How small can W⁶⁴⁺ be?

W⁶⁴⁺ (neon-like tungsten) has 10 electrons and a fixed nucleus, with H = Σᵢ(−½∇ᵢ² − 74/rᵢ) + W (continuum, nonrelativistic, atomic units), where W sums 1/rᵢⱼ over 45 pairs. What do bounds on energies prove about ⟨Σrᵢ⟩, ⟨Σrᵢ²⟩ and ⟨Σ1/rᵢ²⟩ in an exact ground state, of energy E?

Bounds are rounded outwards (lower ones down, upper ones up), as are the two percentages that pin ⟨Σ1/rᵢ²⟩. The gap and percentages come from the printed numbers.

The Hartree–Fock determinant 1s² 2s² 2p⁶ ¹S gives E ≤ −10318. So for an observable A and any number t, a lower bound L on H + tA gives, in the ground state, t⟨A⟩ ≥ L − E ≥ L + 10318. Smearing the 10 electrons to Gaussians of width s lowers their repulsion, and their difference from a screening charge (charges q shaped like exp(−r²/a²)) has a positive Coulomb energy. Dropping that square gives Onsager's inequality W ≥ Σᵢu(rᵢ) − D, with u(r) = maxₛ[Σq erf(r/√(a² + s²))/r − 1/(√(2π)s)] and D = ΣΣqq′/√(π(a² + a′²)). That leaves independent electrons, whose lowest levels we add up. At t = 0, (q, a) = (1.46, 0.019), (4, 0.05), (4.52, 0.09) gives D ≤ 665.29 (the unrounded sum of self-energies near 44.8, 128, 90.6 and cross terms near 123, 81.0, 198). At a few radii, with one term for each Gaussian and the smeared electron's self-energy last, adding the terms as rounded:

r | best s | u(r) | screened charge 74 − ru
0.01 | 0.014 | 66 + 86 + 56 − 28 = 180 | 72.2
0.02 | 0.017 | 53 + 82 + 55 − 23 = 167 | 70.7
0.05 | 0.027 | 28.3 + 62.9 + 49.6 − 14.8 = 126.0 | 67.7
0.1 | 0.047 | 14.5 + 38.4 + 37.8 − 8.5 = 82.2 | 65.8
0.2 | 0.10 | 7.3 + 19.8 + 21.8 − 4.0 = 44.9 | 65.0

Lower bounds on the filled levels of −½∇² − 74/r + u are 1s² −2572.79, 2s² −584.94, 2p⁶ −573.64, so E ≥ −9757.30 − 665.29 ≥ −10423. That gap, 105 or 1.0% of the upper bound's size, gets divided by t, so t can't be small, while a large t distorts the atom.

The virial theorem puts the kinetic energy at T ≤ 10423. Hardy's inequality gives ⟨Σ1/rᵢ²⟩ ≤ 8T ≤ 83384. Filling oscillator shells, 2 × 1.5 + 6 × 2.5 + 2 × 3.5 = 25, gives ⟨Σrᵢ²⟩ ≥ 25²/2T ≥ 0.0299. Filling hydrogenic ones gives ⟨Σ1/rᵢ⟩ ≤ 2√((2/2 + 8/8)T) ≤ 289, so ⟨Σrᵢ⟩ ≥ 10²/289 ≥ 0.346. Adding tA to the one-electron potential, and refitting the screening, gives, around the best t:

A | t | L | ⟨A⟩
Σ1/rᵢ² | −0.015 | −10854 | ≤ 35734
Σ1/rᵢ² | −0.03 | −11355 | ≤ 34567
Σ1/rᵢ² | −0.07 | −13276 | ≤ 42258
Σ1/rᵢ² | 0.015 | −10047 | ≥ 18066
Σ1/rᵢ² | 0.03 | −9713 | ≥ 20166
Σ1/rᵢ² | 0.07 | −8977 | ≥ 19157
Σrᵢ | 1500 | −9507 | ≥ 0.540
Σrᵢ | 3000 | −8647 | ≥ 0.557
Σrᵢ | 7000 | −6529 | ≥ 0.541
Σrᵢ² | 10000 | −9934 | ≥ 0.0384
Σrᵢ² | 20000 | −9511 | ≥ 0.0403
Σrᵢ² | 50000 | −8431 | ≥ 0.0377

With the term 20000r², (q, a) = (1.39, 0.018), (4.16, 0.046), (4.43, 0.077) gives D ≤ 746.39 and, per electron, the lower bounds 1s² −2546.99, 2p⁶ −465.12, 2s² −439.55, so H + tA ≥ −8763.80 − 746.39 ≥ −9511. Hence ⟨Σrᵢ²⟩ ≥ (−9511 + 10318)/20000 ≥ 0.0403.

With the term 3000r, (q, a) = (1.54, 0.019), (3.9, 0.046), (4.54, 0.077) gives D ≤ 746.89 and, per electron, the lower bounds 1s² −2496.91, 2p⁶ −369.71, 2s² −343.90, so H + tA ≥ −7899.88 − 746.89 ≥ −8647. Hence ⟨Σrᵢ⟩ ≥ (−8647 + 10318)/3000 ≥ 0.557.

The term −0.03/r² lowers the effective l of s states to √(¼ − 0.06) − ½ = −0.064. Then (q, a) = (1.58, 0.018), (3.92, 0.049), (4.48, 0.088) gives D ≤ 690.97 and, per electron, the lower bounds 1s² −2951.47, 2s² −625.97, 2p⁶ −584.78, so H + tA ≥ −10663.56 − 690.97 ≥ −11355. Hence ⟨Σ1/rᵢ²⟩ ≤ (−11355 + 10318)/(−0.03) ≤ 34567.

For comparison, per electron in the determinant's (not canonical) orbitals:

subshell | ⟨1/r²⟩ | ⟨r⟩ | ⟨r²⟩
1s | 10828 | 0.0204 | 0.000559
2s | 1243 | 0.0849 | 0.00841
2p | 412 | 0.0718 | 0.00621
sum over all 10 | 26614 | 0.641 | 0.0552

So ⟨Σ1/rᵢ²⟩, of which 1s supplies 81%, is pinned between 75% and 130% of the determinant's value. The bound on ⟨Σrᵢ⟩ reaches 87% (from T alone, 54%), and that on ⟨Σrᵢ²⟩, of which 2p supplies 68%, reaches 73% (from T alone, 54%). Neither gets an upper bound, since for t < 0 the energy is unbounded below.